Ground-state energy of a 4:1 mixture of vortices with Z = 1 and 13 in 2 dimensions

Classical vortices of the species P and Q, with charges Z = 1 and 13, fill a plane in the proportions 4:1. The pair energy is −Z_i Z_j ln r. A rigid background of charge density −1 neutralizes them, so a formula unit takes the area 17. Bound E₀, the infimum of the energy per formula unit P₄Q over all periodic arrangements, with any cell.

Bounds are rounded outwards (lower ones down, upper ones up). Gaps and other differences come from the printed bounds.

Spread each charge over a disc of radius a. That can only lower the repulsions, and the smeared system's field energy is nonnegative. Undoing the self-energy and the change in the background's attraction leaves (Z²/2)(ln a − 1/4) − πZa²/4 per particle (Onsager, Lieb and Narnhofer). With one radius for all, the best area is ΣZ²/ΣZ = 173/17, so a = 1.800 and E₀ ≥ −14.05 (bounds use the unrounded a). It's better to let each cover just the background that it neutralizes, which gives Z²(½ ln a − 3/8):
species | a | bound per particle | number
P | 0.56419 | −0.66119 | 4
Q | 2.0342 | −3.37073 | 1
The sum is E₀ ≥ −6.0155.

Neutral crystals can coexist as thick slabs, and their energies add. The table gives Ewald energies per particle. It has the pure crystals and the best compounds tried (overall or for this composition), whose free parameters are tuned within a range.
formula | structure type | if unmixed | change | value, at most
P | triangular | – | – | −0.66055
Q | triangular | – | – | −3.26531
P₂Q | centred honeycomb | −1.52880 | −0.0052 | −1.53400
P₂Q | double rows (b/a = 2) | −1.52880 | 0.012 | −1.51669
P₄Q | squares in squares | −1.18150 | −0.0054 | −1.18686
P₆Q | triangles in triangles | −1.03266 | −0.00063 | −1.03329
The lowest combination with the right composition is P₄Q, with E ≤ −5.9343. Here P₄Q is p4mm with a = 4.123, Q at (0, 0), P at (0.322, 1/2). This state is 0.0812 above the better smearing bound. Overlaps account (from unrounded values) for 0.8% (P–P) and 10.6% (P–Q), and field energy for the rest.

More generally, replace each pair energy by a smooth h_ij(r) that is no larger. If the matrix of Fourier transforms ĥ_ij(k) is positive semidefinite, the sum of h over all pairs and self-pairs is a sum of squares over k, so keeping k = 0 alone gives E₀ ≥ [Σ n_i n_j ∫(h_ij − v_ij)/17 − Σ n_i h_ii(0)]/2, where n = 4, 1 and v_ij is the true pair energy. A semidefinite program takes h_ij as a Gaussian-smoothed pair energy plus a polynomial in r² times a Gaussian, and interval arithmetic verifies it. Its dual is the relaxed optimum, a set of neighbour shells (uncertified, and counted only above 0.02 neighbours) that no crystal need have. The uniform discs aren't among these functions, which is why a low degree can do worse. The table has the nearest shell of each kind of pair. Gaps are relative to ΣZ² = 173, the coupling of a formula unit.
method | P around P | Q around P | Q around Q | lower bound | gap | seconds (per Gaussian width)
one radius | – | – | – | −14.05 | 4.7% | –
own radii | – | – | – | −6.0155 | 0.047% | –
degree 3 | 8.42 at 1.18 | – | – | −6.614 | 0.39% | 0.2
degree 7 | 2.08 at 1.04 | 2.67 at 2.56 | 3.38 at 4.04 | −6.049 | 0.066% | 0.4
degree 15 | 2.56 at 1.07 | 2.13 at 2.52 | 3.21 at 3.98 | −6.0004 | 0.038% | 0.5
degree 25 | 2.67 at 1.07 | 2.06 at 2.51 | 3.29 at 3.97 | −5.9992 | 0.038% | 1.4
So −5.9992 ≤ E₀ ≤ −5.9343. For comparison, P₄Q has 2 P around P at 1.04, 2 Q around P at 2.45 and 4 Q around Q at 4.12.

Do the species mix? For one species with Z = 1 at density 1, the same method proves an energy ε of at least −0.6605588 per particle. By scaling, a fully separated state, whatever its crystals, has E ≥ Σ n Z²(ε + ¼ ln Z) ≥ −5.9076, and the pure crystals above give E ≤ −5.9075. The combination above is lower, so mixing saves between 0.0267 and 0.0917 per formula unit.